Orientation of trifluoroarsine in 50 kV/cm and 500 GW/cm²

Treat trifluoroarsine (SMILES F[As](F)F) as a rigid symmetric top with B = 5.723 GHz. A static field of 50 kV/cm acts on its dipole of 2.58 D, and a nonresonant laser of 500 GW/cm², polarized along that field, acts on its polarizability anisotropy of −0.52 Å³ (B3LYP/def2-TZVPPD). The coupling is 0.5034 GHz per D·kV/cm and 0.3163 GHz per Å³·GW/cm². In units of B, rounded, with constants dropped and nuclear spin ignored,

H = J² − 11.3 cos θ + 14.4 cos²θ,

where θ is the angle between axis and field. The angular momentum J has projection M = 1 on the field and K = 1 on the axis. Bound the lowest energy E in this sector, and its ⟨cos θ⟩. All claims are about this model, not about experiment.

Bounds, including derived ones and the tabulated min U and max U, are rounded outwards (lower ones down, upper ones up). Slacks come from the printed numbers.

Put c = cos θ and write the state's θ dependence as (1 + c)f(c). Then H takes f to −(1 − c²)f″ + (−2 + 4c)f′ + (2 − 11.3c + 14.4c²)f. Dropping the derivatives gives E ≥ −0.22, from c = 0.392. The field-free state f = 1 has ⟨c⟩ = 0.5 and ⟨c²⟩ = 0.4, so E ≤ 2.1100.

For f = exp(∫W dc) the local energy is

U = 2 − 11.3c + 14.4c² + (−2 + 4c)W − (1 − c²)(W′ + W²),

and Barta's inequalities put E between its least and greatest values on [−1, 1]. The least is concave in W, so finding a good polynomial W is a convex problem.

W = 0.89 − 2.2c gives U = 1.6279 + 0.576c − 0.6479c² − 3.916c³ + 4.84c⁴, with minima 1.522 at c = −0.23 and 1.517 at c = 0.64.

W = 0.812 − 1.877c − 0.42c² gives U ≈ 1.59366 − 0.40975c + 3.6733c² − 7.14493c³ + 2.66465c⁴ + 1.57668c⁵ + 0.1764c⁶, with minima 1.5806 at c = 0.07 and 1.5814 at c = 0.71.

W = 0.874 − 2.185c + 0.274c² − 0.575c³ gives U ≈ 1.67312 − 0.16262c + 0.1627c² + 1.1771c³ − 1.35965c⁴ − 1.88738c⁵ + 2.2572c⁶ − 0.3151c⁷ + 0.33063c⁸, with minima 1.6565 at c = −0.55, 1.6538 at c = 0.21 and 1.6536 at c = 0.77.

In the table, Ritz's upper bound uses a polynomial f of one degree more than W. Degree 25 gives E ≤ 1.67467827, which is 0.435 below the field-free state's energy. Slack is the distance from min U up to that bound, relative to 0.435. The moments are those of the dual optimum, an uncertified distribution on the lowest points of U.

degree of W | min U | slack | max U | Ritz | ⟨c⟩ | ⟨c²⟩ | time
0 | −0.3 | 454% | 28 | 2.06 | 0.419 | 0.175 | 30 ms
1 | 1.51 | 38% | 9.2 | 1.704 | 0.484 | 0.322 | 50 ms
2 | 1.580 | 22% | 15 | 1.6795 | 0.493 | 0.335 | 60 ms
3 | 1.653 | 5.0% | 4.3 | 1.67526 | 0.501 | 0.347 | 90 ms
5 | 1.6718 | 0.66% | 2.44 | 1.6746809 | 0.505 | 0.352 | 100 ms
7 | 1.67431 | 0.085% | 1.89 | 1.67467828 | 0.506 | 0.354 | 200 ms
10 | 1.674657 | 0.0049% | 2.35 | 1.67467827 | 0.506 | 0.354 | 400 ms

The state of degree 25 has ⟨c⟩ = 0.506 and ⟨c²⟩ = 0.354. Altogether 1.674657 ≤ E ≤ 1.67467827, or about 9.584 GHz for trifluoroarsine. Ritz's bound is at least as close as Barta's in every row. The constant W = 11.3/4 would make U flat, and the bound exact, if the cos²θ coupling were W² ≈ 7.98 in place of −14.4.

E is concave in the coupling x = 11.3 of cos θ, with slope −⟨cos θ⟩. Lower bounds on either side (each from its own W), with the Ritz bound at x (rounded up), therefore enclose the slope. W of degree 0 gives E ≥ 2.6 at x = 1.3 and E ≥ −5.7 at 21.3, so (2.6 − 1.7)/10 ≤ ⟨cos θ⟩ ≤ (1.7 + 5.7)/10, or 0.09 ≤ ⟨cos θ⟩ ≤ 0.74. W of degree 1 gives E ≥ 2.82 at x = 8.3 and E ≥ −0.07 at 14.3, so (2.82 − 1.68)/3 ≤ ⟨cos θ⟩ ≤ (1.68 + 0.07)/3, or 0.38 ≤ ⟨cos θ⟩ ≤ 0.59. W of degree 10 gives E ≥ 1.689816 at x = 11.27 and E ≥ 1.659472 at 11.33, so (1.689816 − 1.674679)/0.03 ≤ ⟨cos θ⟩ ≤ (1.674679 − 1.659472)/0.03, or 0.5045 ≤ ⟨cos θ⟩ ≤ 0.5069. The mean dipole of trifluoroarsine along the field is between 1.3016 and 1.3079 D.

Gaps and ratios use the printed bounds unless stated. Intermediate decimals and uncertified values are each rounded from full precision. The final lower bound is the table's at degree 10.